Weighted Anderson clusters for a spin-½ Heisenberg strip with five sites, two triangles and one hexagon per cell

Each cell n ∈ ℤ has spins aₙ, bₙ, cₙ, dₙ and fₙ of length ½ (ħ = 1), and

H = Σₙ [aₙ·bₙ + aₙ·cₙ + aₙ·dₙ + dₙ·aₙ₊₁ + bₙ·fₙ + fₙ·cₙ₊₁ + cₙ·dₙ + dₙ·bₙ₊₁].

Bound the ground-state energy per cell, e, by sharing each coupling among its copies in a finite cluster, equally and then optimally.

Gaps come from the printed, rounded bounds.

If the translates of K add up to H, then e is at least K's lowest level. All bounds are verified and rounded outwards. On the consecutive sites d₁, f₁, a₂, b₂, c₂, d₂, f₂ (written d₁…f₂), equal shares give

K = a₂·b₂ + a₂·c₂ + a₂·d₂ + d₁·a₂ + b₂·f₂ + f₁·c₂ + c₂·d₂ + d₁·b₂.

The sectors of K begin at −2.6733 for total spin ½ (14 multiplets), −2.026 for 3/2 (14), −0.599 for 5/2 (6) and 2 for 7/2 (1). So e ≥ −2.674.

On a₁…c₂, equal shares give

K = (1/2) (a₁·b₁ + a₂·b₂ + a₁·c₁ + a₂·c₂) + a₁·d₁ + d₁·a₂ + b₁·f₁ + f₁·c₂ + c₁·d₁ + d₁·b₂.

The sectors of K begin at −2.543 for total spin 0 (14 multiplets), −2.633 for 1 (28), −2.134 for 2 (20), −0.534 for 3 (7) and 2 for 4 (1). So e ≥ −2.633.

The lowest multiplet has ⟨a₁·b₁⟩ = −0.43 and ⟨a₂·b₂⟩ = 0.16; ⟨a₁·c₁⟩ = 0.16 and ⟨a₂·c₂⟩ = −0.43. To first order, moving part of a positive coupling to a copy with a higher mean raises the level. Optimizing and rounding gives

K = a₂·b₂ + a₁·c₁ + a₁·d₁ + d₁·a₂ + b₁·f₁ + f₁·c₂ + c₁·d₁ + d₁·b₂.

The sectors of K begin at −2.5 for total spin 0, −2.5 for 1, −2 for 2, −0.5 for 3 and 2 for 4. So e ≥ −2.5. This cluster's −2.498 in the table below uses the shares before rounding.

Matrix-product states of bond dimension χ give e ≤ −1.659 (χ = 2), −2.089 (χ = 4), −2.164 (χ = 8), −2.196 (χ = 16), −2.206 (χ = 32) and −2.209 (χ = 48). For 12 of the 30 clusters tried, picked by their results, the table has the lower bound with equal shares, that level's total spin, and the bound with optimized shares. A gap is the distance to −2.209 as a fraction of |e| ≈ 2.209.

cluster | spins | states | equal shares | total spin | gap | optimized | gap | time
d₁…f₂ | 7 | 128 | −2.674 | ½ | 21% | −2.674 | 21% | 0.01 s
a₁…c₂ | 8 | 256 | −2.633 | 1 | 19% | −2.498 | 13% | 0.02 s
a₁…d₂ | 9 | 512 | −2.669 | ½ | 21% | −2.406 | 8.9% | 0.04 s
a₁…f₂ | 10 | 1024 | −2.745 | 0 | 24% | −2.337 | 5.8% | 0.07 s
b₁…a₃ | 10 | 1024 | −2.888 | 0 | 31% | −2.415 | 9.3% | 0.07 s
c₁…b₃ | 10 | 1024 | −3.119 | 0 | 41% | −2.636 | 19% | 0.07 s
d₁…c₃ | 10 | 1024 | −2.745 | 0 | 24% | −2.337 | 5.8% | 0.07 s
f₁…d₃ | 10 | 1024 | −2.684 | 0 | 22% | −2.405 | 8.9% | 0.06 s
d₁…d₃ | 11 | 2048 | −2.490 | ½ | 13% | −2.303 | 4.3% | 0.2 s
d₁…f₃ | 12 | 4096 | −2.489 | 0 | 13% | −2.297 | 4.0% | 0.3 s
a₁…c₃ | 13 | 8192 | −2.511 | ½ | 14% | −2.290 | 3.7% | 0.4 s
a₁…d₃ | 14 | 16384 | −2.473 | 0 | 12% | −2.275 | 3.0% | 2 s

So −2.275 ≤ e ≤ −2.209. The lower bound comes from the row a₁…d₃, by a separate certificate that is not printed. Optimized, a₁…d₂ already beats the −2.473 of 14 spins with equal shares. The cluster c₁…b₃, which cuts a₁·c₁, a₁·d₁, b₁·f₁, f₀·c₁ on the left and a₃·c₃, a₃·d₃, b₃·f₃, f₂·c₃ on the right, leaves an optimized gap of 0.427, which is 3.3 times the 0.128 of a₁…f₂, which cuts d₀·a₁, f₀·c₁, d₀·b₁ on the left and d₂·a₃, f₂·c₃, d₂·b₃ on the right.

On a₁…d₃, the rounded shares below, listed from left to right, prove e ≥ −2.279. This cluster's −2.275 in the table above uses the shares before rounding. At the optimum, some state of the lowest level gives all copies of a term one mean. The means are uncertified.

term | copies' means at equal shares | new shares | common mean at the optimum | trial state
aₙ·bₙ | −0.24, 0.16, 0.14 | 0.02, 0.75, 0.23 | −0.169 | −0.198
aₙ·cₙ | −0.67, −0.50, −0.01 | 0.05, 0.59, 0.36 | −0.211 | −0.202
aₙ·dₙ | −0.09, −0.07, −0.70 | 0.16, 0.6, 0.24 | −0.235 | −0.261
dₙ·aₙ₊₁ | −0.32, −0.19 | 0.66, 0.34 | −0.281 | −0.254
bₙ·fₙ | −0.55, −0.34 | 0.2, 0.8 | −0.491 | −0.463
fₙ·cₙ₊₁ | −0.39, −0.62 | 0.36, 0.64 | −0.452 | −0.468
cₙ·dₙ | 0.09, −0.01, −0.02 | 0.15, 0.57, 0.28 | −0.217 | −0.176
dₙ·bₙ₊₁ | −0.55, −0.69 | 0.73, 0.27 | −0.218 | −0.188

Periodic rings have the uncertified energies per cell −2.2739 for 2 cells (inside [−2.275, −2.209]) and −2.2124 for 3 (inside).

With coupling J on dₙ·bₙ₊₁, the cluster a₁…c₂ has these rounded best shares. The upper bounds use χ ≤ 16.

J | equal-share bound | shares of aₙ·bₙ | aₙ·cₙ | e ≥ | e ≤
0.25 | −2.663 | 0.4, 0.6 | 0.8, 0.2 | −2.572 | −2.255
0.5 | −2.609 | 0.5, 0.5 | 0.75, 0.25 | −2.530 | −2.221
1.5 | −2.882 | 0, 1 | 0.5, 0.5 | −2.787 | −2.409
2 | −3.245 | 0.02, 0.98 | 0.32, 0.68 | −3.147 | −2.697